Laser alignment of thioformaldehyde at 200 GW/cm²

Treat thioformaldehyde (SMILES C=S) as a rigid rotor with polarizabilities 6.82, 4.73 and 3.98 Å³ along its principal axes of inertia a, b and c (B3LYP/def2-TZVPPD), in a linearly polarized, nonresonant laser. With no angular momentum about the polarization, a state is a function of the polarization's direction n = (x, y, z) in that frame. In GHz, with L = −i n×∇ on the unit sphere, rounded rotational constants, a coupling of 0.3163 per Å³·GW/cm² and an isotropic shift dropped,

H = 296 L_x² + 17.8 L_y² + 16.8 L_z² − 180x² − 47y².

Ignoring nuclear spin, bound the ground level E, the distance δ to the lowest level that is odd under n → −n, and the alignment ⟨x²⟩. All claims are about this model, not about experiment.

Bounds, including derived ones, are rounded outwards (lower ones down, upper ones up). Percentages come from the printed numbers.

Write X = x², Y = y² and Z = z², so that X + Y + Z = 1. Since ‖(iL_x − w·yz)ψ‖² ≥ 0, L_x² ≥ w(Z − Y) − w²YZ for any real w, and cyclically for the other axes. The choices w = (−0.062, 2.38, −2.32) give

296 L_x² ≥ −18.352(Z − Y) − 1.137824YZ,
17.8 L_y² ≥ 42.364(X − Z) − 100.82632ZX,
16.8 L_z² ≥ −38.976(Y − X) − 90.42432XY,

so H ≥ U ≈ −98.66X − 67.624Y − 60.716Z − 1.138YZ − 100.826ZX − 90.424XY. A quadratic on a triangle is lowest at a corner, or at a stationary point of an edge or of the inside. The corners give −98.660, −67.624 and −60.716, and the stationary points −108.464 at (0.688, 0, 0.312), −108.411 at (0.672, 0.328, 0) and −108.468 at (0.684, 0.065, 0.251). Hence E ≥ −108.47, where the potential alone gives −180.

The table shows what each square is worth, with the other w's optimized again. If the w's add to zero, U is the local energy of the exponential of a quadratic form, as in Barta's method. Slack is the distance to the best upper bound below, −99.175729, relative to the zero-point energy 80.8.

choice | bound | slack
all three free | −108.47 | 12%
sum zero: (−0.062, 2.4, −2.338) | −108.50 | 12%
without 296 L_x² | −108.96 | 12%
without 17.8 L_y² | −126.1 | 33%
without 16.8 L_z² | −125.1 | 32%

Here the third free parameter gains almost nothing over Barta's form.

From above, |x|² has ⟨x²⟩ = 5/7 and energy 34.6·4/3 − 180·5/7 − 47/7, so E ≤ −89.15, too high by 12% of the zero-point energy. To converge, keep the spherical harmonics of one parity up to degree J (Ritz's upper bound), and among the rest replace the potential by −180. That lowers H and leaves only degree J + 2 coupled, while higher degrees lie above 16.8(J + 4)(J + 5) − 180.

J (even, odd) | E | odd level | δ | time
0, 1 | [−123, −75] | [−97, −82] | [−22, 41] | 9 ms
2, 3 | [−99.5, −98.2] | [−91.57, −91.41] | [6.6, 8.1] | 10 ms
4, 5 | [−99.1765, −99.1697] | [−91.54494, −91.54446] | [7.6247, 7.6321] | 20 ms
6, 7 | [−99.175741, −99.175729] | [−91.54489754, −91.54489703] | [7.63083, 7.63085] | 20 ms

This passes the three squares at J = 2. Without the laser δ would be 34.6, so it is now 0.22 of that. E is concave in the coefficient 180 of −x², with slope −⟨x²⟩. It is at least −97.9332 at 178 and −100.424 at 182, and at most −99.1757 midway. So (−97.9332 + 99.1757)/2 ≤ ⟨x²⟩ ≤ (−99.1757 + 100.424)/2, and the a axis of thioformaldehyde has 0.6212 ≤ ⟨x²⟩ ≤ 0.6242. The last Ritz state has means (0.623, 0.19, 0.187) for (X, Y, Z), uncertified.

Gaps and ratios use the printed bounds unless stated. Intermediate decimals and uncertified values are each rounded from full precision.